Moment hierarchy for the transverse-field Ising antiferromagnet on the simplex-decorated CdSO₄ net, J = (1, 1, 1, 1, 1), h = 0.8

Spins 1/2 with Pauli matrices X, Y, Z sit on the infinite CdSO₄ net with every site replaced by a fully connected group of sites, one for each of its bonds. Its 3D cell has eight sites (A1 to A4, B1 to B4), and A2(1,0,0) is A2 shifted by (1,0,0) cells. Each cell's 16 bonds form five symmetry classes:
class 1, J₁ = 1: A1–B1, A1–B2, A2–B1, A2–B2, A3–B3, A3–B4, A4–B3, A4–B4 (making squares)
class 2, J₂ = 1: A1–A2, A3–A4 (making dimers)
class 3, J₃ = 1: B1–B2, B3–B4 (making dimers)
class 4, J₄ = 1: A1–A2(1,0,0), A3–A4(0,−1,0) (making dimers)
class 5, J₅ = 1: B1–B3, B2–B4(0,0,1) (making dimers)
H = Σ J ZᵢZⱼ − h Σ Xᵢ counts each bond once, with h = 0.8. Bound the ground-state energy per site, e.

Bounds and proved ranges are rounded outwards (lower ends down, upper ends up). Gaps and percentages come from the printed numbers.

Let z₁, z₂, z₃, z₄, z₅ be the means of ⟨ZZ⟩ over each class and x(A), x(B) those of ⟨X⟩ over each letter's sites. Then e = z₁ + 0.25 z₂ + 0.25 z₃ + 0.25 z₄ + 0.25 z₅ − 0.4 x(A) − 0.4 x(B). A site's X term anticommutes with its half of its bonds, of norm 2 at an A site and 2 at a B site. Their squares add, so e ≥ −(1/2)√(0.8² + 2²) − (1/2)√(0.8² + 2²) ≥ −2.1541.

Any state bounds e from above. These repeat a unit along the given cell vectors, perhaps with commuting or disjoint gates on top, so that interval arithmetic can evaluate them on the infinite lattice.
optimized unit | repeated by | e ≤
eight unentangled spins | (1,0,0) (0,1,0) (0,0,1) | −1.16 + 10⁻⁶
eight spins with 16 commuting gates exp(−iθSᶻSᶻ), one a bond, in local axes | (1,0,0) (0,1,0) (0,0,1) | −1.1713
one 16-site cluster | (1,1,0) (1,0,−1) (1,−1,0) | −1.1699
one 16-site cluster joined by two 4-site, two 3-site and one 2-site gate | (1,1,0) (1,0,−1) (1,−1,0) | −1.1750

The matrix ⟨P†Q⟩ over any list of operators is positive semidefinite in every state. A ground state averaged over symmetries keeps its energy, so entries can be equated under translations and 16 point operations, and many vanish or coincide by spin symmetries and time reversal. Optimizing over the remaining entries, or moments, is a semidefinite program, whose dual certificate is verified in interval arithmetic. Lists are centred on A1 and B1, with 1 included, and reach is the sum of an operator's sites' distances from the centre, in bonds. For example, with A1, B1, A2, A2(1,0,0) as sites 0 to 3, the matrix's real part includes
P \ Q | Z₀ | Z₁ | Z₂ | Z₃ | iY₀
Z₀ | 1 | z₁ | z₂ | z₄ | x(A)
Z₁ | z₁ | 1 | z₁ | ⟨Z₁Z₃⟩ | 0
Z₂ | z₂ | z₁ | 1 | ⟨Z₂Z₃⟩ | 0
Z₃ | z₄ | ⟨Z₁Z₃⟩ | ⟨Z₂Z₃⟩ | 1 | 0
iY₀ | x(A) | 0 | 0 | 0 | 1

rung | operators added (how many at each centre) | moments | e ≥ | relative gap to −1.1750 | seconds
1 | X, Y, Z to reach 1 (15+15); H's own bond strings to reach 1 (4+4) | 41 | −1.2618 | 7.4% | <0.1
2 | X, Y, Z to reach 2 (33+33); H's own bond strings to reach 3 (13+13) | 175 | −1.2473 | 6.2% | <0.1
3 | other Pauli strings on bonds to reach 2 (56+56) | 470 | −1.2165 | 3.5% | 0.2
4 | products of spins two steps apart to reach 2 (81+81) | 1070 | −1.2113 | 3.1% | 1
5 | three-spin products to reach 2 (162+162) | 1249 | −1.2091 | 2.9% | 3
6 | X, Y, Z to reach 3 (69+69); H's own bond strings to reach 4 (16+16); other Pauli strings on bonds to reach 3 (104+104) | 4024 | −1.2026 | 2.3% | 24
Three-spin products live on connected triples.

Starting from rung 5's −1.2091, each group of operators is either dropped or extended by one shell, and the extensions' gains were used to choose rung 6:
operators | e ≥ if dropped | next reach (how many) | moments | e ≥ if extended
X, Y, Z | −1.2093 | 3 (69+69) | 2772 | −1.2052
H's own bond strings | −1.2099 | 4 (16+16) | 1448 | −1.2091
other Pauli strings on bonds | −1.2100 | 3 (104+104) | 2589 | −1.2059
products of spins two steps apart | −1.2111 | 3 (135+135) | 2115 | −1.2082
three-spin products | −1.2113 | not run | – | –
Dropping three-spin products costs most, 0.0022 or 6.5% of that rung's gap. Of the extensions that were run, that of X, Y, Z gains most, 0.0039 or 11% of that rung's gap. Adding other Pauli strings on bonds gained 0.0308 at first, but only 0.0009 of that is lost by dropping them now.

Rung 6 raises the −2.1541 found by hand to −1.2026, with a separate certificate that isn't printed. So −1.2026 ≤ e ≤ −1.1750, which is 0.0150 to 0.0426 below the unentangled state's −1.16. Diagonalizing 16 sites with periods (1,1,0) (1,−1,0) (0,0,1) gives an uncertified −1.2025. Minimizing and maximizing a mean under rung 5 and e ≤ −1.1750 bounds it too.
symmetry-averaged mean | rung 6, uncertified | best trial state | proved range
z₁ | −0.252 | −0.029 | −0.831 to 0.005
z₂ | −0.252 | −0.741 | −0.904 to 0.818
z₃ | −0.252 | −0.733 | not run
z₄ | −0.711 | −0.767 | not run
z₅ | −0.711 | −0.761 | not run
x(A) | 0.586 | 0.489 | not run
x(B) | 0.586 | 0.500 | 0.282 to 0.840
ZZ on A1–B3 (2 steps) | 0.220 | not run | −0.067 to 0.820
ZZ on A1–B1(1,0,0) (2 steps) | 0.220 | not run | −0.067 to 0.820
ZZ on A1–B3(1,0,0) (3 steps) | −0.209 | not run | −0.824 to 0.153
ZZ on A1–A3 (3 steps) | −0.071 | not run | not run
ZZ on A1–A3(1,0,0) (4 steps) | 0.071 | not run | not run

At other values of h, rung 5 and a state with commuting gates, its repeating unit and angles chosen afresh for each row, give these bounds, beside some of the rung's uncertified means:
h | e ≥ | e ≤ | relative gap | x(A) | x(B) | ZZ on A1–B3
0.2 | −1.0103 | −1.0100 | 0.030% | 0.10 | 0.10 | 0.33
0.4 | −1.0438 | −1.0406 | 0.31% | 0.24 | 0.24 | 0.31
0.6 | −1.1082 | −1.0934 | 1.4% | 0.41 | 0.41 | 0.28
1 | −1.3410 | −1.2797 | 4.8% | 0.72 | 0.72 | 0.17
1.2 | −1.4934 | −1.4444 | 3.4% | 0.80 | 0.80 | 0.14
1.6 | −1.8315 | −1.8052 | 1.5% | 0.88 | 0.88 | 0.09